The spinless Salpeter equation for a particle of mass 1 in a charge screened by an exponential cloud

In the continuum in three dimensions (ħ = c = 1), H = √(p² + 1) + V(r), with V = −0.35(1/r + 0.05)e^(−0.1r). Bound the lowest level E for ℓ = 0 and 1. Gaps are relative to the binding energy below 1.

Bounds are rounded outwards (lower ones down, upper ones up). Gaps and other percentages come from the printed numbers.

Two local substitutes for the root give lower bounds. One is Herbst's inequality, which in the sector ℓ is |p| ≥ C/r with C = 2Γ(ℓ/2 + 1)²/Γ(ℓ/2 + ½)². It's applied after √(p² + 1) ≥ s|p| + √(1 − s²) for any s in [0, 1]. The other uses that the square root is operator monotone: for any φ(r), 1 + p² ≥ M = 1 + φ′ + (2ℓ + 2)φ/r − φ², so H ≥ V + √M if M ≥ 0. From above, the root lies below each tangent (1 + p² + μ²)/(2μ), which gives a Schrödinger operator, and Ritz's method can take it exactly in momentum space. All bounds are proved in interval arithmetic. Brackets show the gap to the best bound on the other side.

For ℓ = 0, where the binding energy is about 0.0531 (uncertified):
- With C = 2/π and s = 0.55, V + 0.55C/r ≥ 0, with its minimum at r → ∞, and the mass adds about 0.83516, so E ≥ 0.835 (211%).
- φ = 0.245/r + 0.35r/√(0.25 + r²) gives M = 0.184975/r² + 1 + 0.8785/√(0.25 + r²) − 0.1225r²/(0.25 + r²) − 0.35r²/(0.25 + r²)^(3/2) and E ≥ 0.9363 (21%), tightest at r ≈ 0.24, 1.7 and ∞.
- φ = 0.256/r + 0.326r/√(0.25 + r²) + 0.37r/(25 + r²) gives M = 0.190464/r² + 1 + 0.811088/√(0.25 + r²) − 0.106276r²/(0.25 + r²) + 0.92056/(25 + r²) − 0.326r²/(0.25 + r²)^(3/2) − 0.24124r²/((25 + r²)√(0.25 + r²)) − 0.8769r²/(25 + r²)² and E ≥ 0.9393 (15%), tightest at r ≈ 4.2.
- φ = 0.15/r + 0.33r/√(0.25 + r²) + 0.31r/(25 + r²) + 0.0794r/(0.01 + r²) gives E ≥ 0.9414 (11%), tightest at r ≈ 0.32, 1.7 and 4.1.
- The best φ solves a Klein–Gordon problem: a validated node count shows 1 + p² ≥ max(0.9429 − V, 0)², so E ≥ 0.9429 (8.1%).
- The nonrelativistic tangent μ = 1 adds 1 to the level of p²/2 + V, at most −0.04426, so E ≤ 0.9558 (24%).
- The tangent μ = 1.067 adds about 1.00210 to the level of p²/2.134 + V, at most −0.04831, so E ≤ 0.9538 (21%).
- The radial function e^(−0.42r) has ⟨V⟩ ≈ −0.12988 and ⟨p²⟩ = 0.1764, so Jensen's inequality would put its kinetic term below 1.08462. Its momentum density, ∝ p²/(p² + 0.1764)⁴, gives about 1.07907, so E ≤ 0.9492 (12%).
- Polynomials of 4, 6 and 8 terms times e^(−0.8r) give E ≤ 0.94817, 0.94735 and 0.94720 (1.1 s).
So 0.9429 ≤ E ≤ 0.94720, a gap of 8.1%. The last Ritz step gained 3.5% of that.

For ℓ = 1, where the binding energy is about 0.00148 (uncertified):
- With C = π/2 and s = 0.23, V + 0.23C/r ≥ 0, with its minimum at r → ∞, and the mass adds about 0.973191, so E ≥ 0.9731 (1720%).
- φ = 0.042/r + 9.6/(50 + r) gives M = 0.124236/r² + 1 + 37.5936/(r(50 + r)) − 101.76/(50 + r)² and E ≥ 0.99832 (14%), tightest at r ≈ 11.
- φ = 0.06/r + 9.54/(50 + r) − 0.0273e^(−0.2r) gives M = 0.1764/r² + 1 − 0.105924e^(−0.2r)/r + 0.00546e^(−0.2r) − 0.00074529e^(−0.4r) + 37.0152/(r(50 + r)) + 0.520884e^(−0.2r)/(50 + r) − 100.5516/(50 + r)² and E ≥ 0.998492 (2.1%), tightest at r ≈ 14.
- φ = 0.054/r + 9.55/(50 + r) − 0.0294e^(−0.2r) + 0.0037r e^(−0.5r) gives E ≥ 0.998511 (0.79%), tightest at r ≈ 5.6, 12 and 37.
- The best φ gives E ≥ 0.9985190 (0.25%).
- The nonrelativistic tangent μ = 1 adds 1 to the level of p²/2 + V, at most −0.00132981, so E ≤ 0.9986702 (10%).
- The tangent μ = 1.01 adds about 1.00004950 to the level of p²/2.02 + V, at most −0.00142844, so E ≤ 0.9986211 (6.9%).
- The radial function r e^(−0.15r) has ⟨V⟩ = −5103/409600 ≈ −0.01245850 and ⟨p²⟩ = 0.0225, so Jensen's inequality would put its kinetic term below 1.01118743. Its momentum density, ∝ p⁴/(p² + 0.0225)⁶, gives about 1.01111203, so E ≤ 0.9986536 (9.1%).
- Polynomials of 4, 6 and 8 terms times r e^(−0.15r) give E ≤ 0.99852912, 0.99852346 and 0.99852265 (1.2 s).
So 0.9985190 ≤ E ≤ 0.99852265, a gap of 0.25%. The last Ritz step gained 22% of that.

The step from ℓ = 0 to ℓ = 1 is therefore between 0.0513 and 0.0557.